The 4pσ level of ON¹⁴⁺ at R = 1.2 bohr

An electron in ℝ³ has H = −½Δ − 8/r_A − 7/r_B in atomic units, with A and B fixed 1.2 apart. In ξ = (r_A+r_B)/1.2 and η = (r_B−r_A)/1.2, 4pσ has axial angular momentum m = 0, 2 nodes in ξ and one node in η. We enclose the 4pσ eigenvalue E.

Bounds are rounded outwards (lower ones down, upper ones up). Gaps and percentages come from the printed numbers, unless stated otherwise.

At R = 0 the level is the 4p state of charge 15, at −225/32. 3sσ and 4pσ never cross, so at large R they end at −32/9 (n = 3 on A) and −49/18 (n = 3 on B), 4pσ with parabolic numbers n₁ = 2, n₂ = 0.

With E = −(25/18)p², 2r_Ar_B(H−E) splits into
X = −∂(ξ²−1)∂ + p²(ξ²−1) − 18ξ on ξ > 1 and Y = −∂(1−η²)∂ + p²(1−η²) − 1.2η on |η| < 1.
Let α be X's third eigenvalue, and β Y's second. Both grow with p, and they cancel at the p of 4pσ. So any p and λ with α ≥ λ ≥ −β prove E ≥ −(25/18)p², and the reverse inequalities prove the reverse.

For a lower bound take p = 2.12 and λ = −4, and put ν = 18/2p = 225/53 and x = 4.24(ξ−1). Expand in Laguerre functions, f = e^(−x/2) Σ cₖLₖ(x). X is the diagonal 8.48(k+1/2) − ν(ν−1) − 18, plus D†D with D = x d/dx + x/2 − 172/53. D†D is a sum of squares that link neighbouring k. Dropping the squares that reach k ≥ 4 can only lower X + 4. It leaves a diagonal tail ≥ 10.3 and this form, exact in the proof and rounded here:
−23.54c₀² − 15.06c₁² − 6.577c₂² + 1.903c₃² + (3.245c₀ + c₁)² + (2.245c₁ + 2c₂)² + (1.245c₂ + 3c₃)².
Gaussian elimination, here and below on the exact form, gives the pivots −13.0 (c₀), −8.21 (c₁), 1.43 (c₂), 1.15 (c₃). Each negative one counts an eigenvalue under λ, and with 2 negative pivots, α ≥ −4.

On series Σ (2l+1)uₗPₗ(η) of Legendre polynomials, Y − 4 has the form Σ [(2l+1)(l²+l−5.2)uₗ² + 1.2(l+1)(uₗ−uₗ₊₁)² + 4.4944(l+1)(l+2)(uₗ−uₗ₊₂)²/(2l+3)]. Dropping the squares that reach l ≥ 5 leaves a tail ≥ 24.8 and this symmetric 5×5 band matrix:
l | diagonal | to l+1 | to l+2 | pivot
0 | −1.004 | −1.2 | −2.996 | −1.00
1 | −0.6067 | −2.4 | −5.393 | 0.828
2 | 20.70 | −3.6 | −7.705 | 28.0
3 | 61.39 | −4.8 | – | 25.7
4 | 145.7 | – | – | 143
With one negative pivot, β ≥ 4 and E ≥ −(25/18)(2.12)² ≥ −6.25.

For an upper bound keep every square, but set the coefficients with k ≥ 4 or l ≥ 5 to zero, which can only raise α and β. At p = 2.1, λ = −4.2 and ν = 30/7, X + 4.2 gives
−23.68c₀² − 15.28c₁² − 6.882c₂² + 1.518c₃² + (3.286c₀ + c₁)² + (2.286c₁ + 2c₂)² + (1.286c₂ + 3c₃)² + (0.2857c₃)²,
with pivots −12.9 (c₀), −8.22 (c₁), 1.31 (c₂), −0.723 (c₃), so α < −4.2. Y − 4.2 gives Σ [(2l+1)(l²+l−5.4)uₗ² + 1.2(l+1)(uₗ−uₗ₊₁)² + 4.41(l+1)(l+2)(uₗ−uₗ₊₂)²/(2l+3)]:
l | diagonal | to l+1 | to l+2 | pivot
0 | −1.26 | −1.2 | −2.94 | −1.26
1 | −1.308 | −2.4 | −5.292 | −0.165
2 | 19.5 | −3.6 | −7.56 | 27.3
3 | 69.69 | −4.8 | – | 229
4 | 161.8 | – | – | 159
With 2 negative pivots, β < 4.2 and E < −6.12.

Keeping N Laguerre and L Legendre terms, and tuning p, gives these bounds on E. The spreads are the distances between the two bounds on α, and on β, at the true p.
N | L | α spread | β spread | lower | upper | gap/(−E) | time
0 | 0 | – | – | −9.28 | none | – | 6 ms
4 | 3 | 0.006 | 1 | −6.48 | −6.15 | 5.3% | 6 ms
4 | 5 | 0.006 | 0.02 | −6.1895 | −6.1832 | 0.10% | 6 ms
5 | 7 | 8×10⁻⁵ | 2×10⁻⁵ | −6.184434 | −6.184405 | 0.00047% | 6 ms
6 | 9 | 3×10⁻⁶ | 9×10⁻⁹ | −6.18441810 | −6.18441729 | 1.3×10⁻⁵% | 7 ms
8 | 9 | 1×10⁻⁸ | 9×10⁻⁹ | −6.1844177173 | −6.1844177106 | 1.1×10⁻⁷% | 7 ms
The first row, with no squares, solves 10p + 9/p − 81/p² = 17.2. With long cuts but one whole group of squares omitted, the bound is −7.91 without D†D (28% too low), −6.83 without p²(1−η²) (10% too low) and −6.68 without 1.2(1−η) (8.0% too low).

Uncertified, the eigenfunctions of X and Y for 4pσ have ⟨ξ⟩ = 2.084, ⟨ξ²⟩ = 5.419, ⟨η⟩ = −0.523 and ⟨η²⟩ = 0.580. So ⟨1/r_A⟩ = (5/3)(2.084 − 0.523)/(5.419 − 0.580) = 0.538, ⟨1/r_B⟩ = (5/3)(2.084 + 0.523)/(5.419 − 0.580) = 0.898. Their unrounded values give ⟨−½Δ⟩ = 4.40 and, by the virial theorem, dE/dR = 1.5.

Changing B's charge at R = 1.2, cuts that reach a gap of 0.01% before rounding give:
Z_B | p | N | L | E
0 | 1.2 | 4 | 7 | [−2.0001, −1.9999]
1.75 | 1.4 | 5 | 7 | [−2.7473, −2.7471]
3.5 | 1.6 | 5 | 7 | [−3.6348, −3.6347]
5.25 | 1.8 | 5 | 6 | [−4.7531, −4.7529]
7 | 2.1 | 5 | 6 | [−6.1845, −6.1844]